Is there a complete gap above band 1 of a hexagonal lattice with plane group p6?

An atom in the infinite continuum has H = −∇² + V with

V = −0.5 [cos x + cos y + cos(x − y)] + 0.2 [cos(3x − y) + cos(2x − 3y) + cos(x + 2y)].

The coordinates are the phases bᵢ·r of the cell's reciprocal basis, so ∇² = ∂x² + ∂x∂y + ∂y², with energies in units of ħ²b₁²/2m. Reciprocal vectors G = (h, j) have integer entries, and |G|² = h² + hj + j². Bound Δ = min E₂(k) − max E₁(k), over the whole Brillouin zone of the primitive cell.

Bounds are rounded outwards (lower ones down, upper ones up), and squared distances are rounded up. Percentages and bounds on Δ come from the printed numbers, unless marked “before rounding” or “by slope”.

Term by term V ≥ −(0.5×3 + 0.2×3) = −2.1, and subdividing the cell proves V ≥ v = −1.23. Treated as separate oscillators (uncertified), the wells give no gap above band 1, to the digits shown.

well at (in units of π) | per primitive cell | V | curvatures κ | quanta √(2κ) | lowest level
(0.32, 0.06) | 6 | −1.23 | 0.311, 1.67 | 0.789, 1.83 | 0.08
(2/3, 4/3) | 2 | 0.45 | 0.675, 0.675 | 1.16, 1.16 | 1.61

Symmetry and time reversal leave 1/6 of the zone, a triangle with corners Γ = (0, 0), K′ = (2/3, −1/3) and K = (1/3, 1/3), where |k|² ≤ 1/3. Plane waves up to a cutoff give upper bounds. On the rest H(k) ≥ d(G) = (|G| − |k|max)² − 1.23. If every d exceeds 0.7, subtracting Σ V|G⟩⟨G|V/(d − 0.7) over them (Schur) gives a lower matrix, whose levels below 0.7 are lower bounds at every k. Where a coarse search puts the edges, the two matrices give:

G² up to | waves | least d | E₁ at K′ | E₂ at M = (1/2, 0)
3 | 13 | (√4 − 0.577)² − 1.23 ≈ 0.8 | [−2.209, −0.364] | [−1.780, 0.365]
4 | 19 | (√7 − 0.577)² − 1.23 ≈ 3.0 | [−0.399, −0.388] | [0.297, 0.326]
13 | 55 | (√16 − 0.577)² − 1.23 ≈ 10.5 | [−0.39213, −0.39200] | [0.31246, 0.31263]
27 | 97 | (√28 − 0.577)² − 1.23 ≈ 21.0 | [−0.392102, −0.392101] | [0.312499, 0.312501]

With 97 waves, the symmetry points and corners show that Δ ≤ 0.313 + 0.393 = 0.706:

k | levels for V = 0 | E₁ | E₂
Γ | 0, 1 (×6) | [−0.435, −0.434] | [0.585, 0.586]
M = (1/2, 0) | 1/4 (×2) | [−0.398, −0.397] | [0.312, 0.313]
K′ | 1/3 (×3) | [−0.393, −0.392] | [0.373, 0.374]

In between, use that H(k) − |k|² is affine in k. Cut the domain into six cells and freeze the lowest state of each centre. Its energy is at least E₁ and convex in k, so the corners prove E₁ ≤ −0.355:

corners | top Ritz value there
Γ, (1/3, −1/6), (1/6, 1/6) | −0.414, −0.390, −0.390
(1/6, 1/6), (1/3, −1/6), (1/3, 1/12) | −0.399, −0.388, −0.392
(1/6, 1/6), (1/3, 1/12), K | −0.393, −0.393, −0.355
(1/3, −1/6), (1/2, 0), (1/3, 1/12) | −0.383, −0.375, −0.394
(1/3, −1/6), K′, (1/2, 0) | −0.378, −0.360, −0.369
(1/3, 1/12), (1/2, 0), K | −0.390, −0.381, −0.360

For E₂, cut the domain afresh, and in each cell add to the lower matrix a large multiple of the projector on the centre's lowest state. That has rank one, so the least eigenvalue μ is still at most E₂. For any point c, μ − |k − c|² is concave in k, so its least value at the corners bounds the whole cell. With rounded entries this gives E₂ ≥ 0.292:

corners | μ there | c | squared distance to c | least difference
Γ, (1/3, −1/6), (1/6, 1/6) | 0.565, 0.382, 0.382 | (0.25, 0) | 0.063, 0.021, 0.021 | 0.361
(1/6, 1/6), (1/3, −1/6), (1/3, 1/12) | 0.398, 0.397, 0.333 | (1/3, 1/12) | 0.021, 0.063, 0 | 0.333
(1/6, 1/6), (1/3, 1/12), K | 0.381, 0.341, 0.337 | (0.33, 0.22) | 0.039, 0.019, 0.014 | 0.322
(1/3, −1/6), (1/2, 0), (1/3, 1/12) | 0.393, 0.292, 0.342 | (1/2, 0) | 0.084, 0, 0.021 | 0.292
(1/3, −1/6), K′, (1/2, 0) | 0.371, 0.342, 0.302 | (0.54, −0.09) | 0.065, 0.045, 0.007 | 0.295
(1/3, 1/12), (1/2, 0), K | 0.331, 0.310, 0.343 | (0.45, 0.1) | 0.016, 0.008, 0.041 | 0.302

Conversely, E₁ ≥ −0.392102 at K and E₂ ≤ 0.312501 at M = (1/2, 0), so Δ ≤ 0.704603. The slack is the distance to that, as a share of its size. Now bisect the worst cell repeatedly, each half keeping its parent's bound if that is better. Here the corner values and distances aren't rounded. For comparison, the last column uses only that √(E + 1.23) has slope at most 1 in k, with at least as many cells.

cells | max E₁ ≤ | min E₂ ≥ | Δ ≥ | slack | time | Δ ≥, by slope
1 + 1 | −0.278 | 0.188 | 0.466 | 34% | 19 ms | −0.678
6 + 6 | −0.355 | 0.292 | 0.647 | 8.2% | 0.1 s | −0.028
24 + 24 | −0.3875 | 0.3118 | 0.6993 | 0.75% | 0.4 s | 0.346
100 + 100 | −0.392036 | 0.312499 | 0.704535 | 0.0097% | 1.5 s | 0.538

So 0.704535 ≤ Δ ≤ 0.704603, and the gap is complete. Before rounding, the cutoff's uncertainty in the two levels behind the upper bound makes up 2.6% of this interval. Discarding the cells whose bounds rule them out puts the maximum within 0.14 of K and the minimum within 0.0023 of M = (1/2, 0), up to symmetry, so the gap is indirect.

The same proof at other depths gives:

V scaled by | max E₁ | min E₂ | Δ
0.25 | [0.189, 0.191] | [0.303, 0.304] | [0.112, 0.115]
0.5 | [0.015, 0.017] | [0.336, 0.337] | [0.319, 0.322]
0.75 | [−0.181, −0.178] | [0.341, 0.342] | [0.519, 0.523]
1 | [−0.392102, −0.392036] | [0.312499, 0.312501] | [0.704535, 0.704603]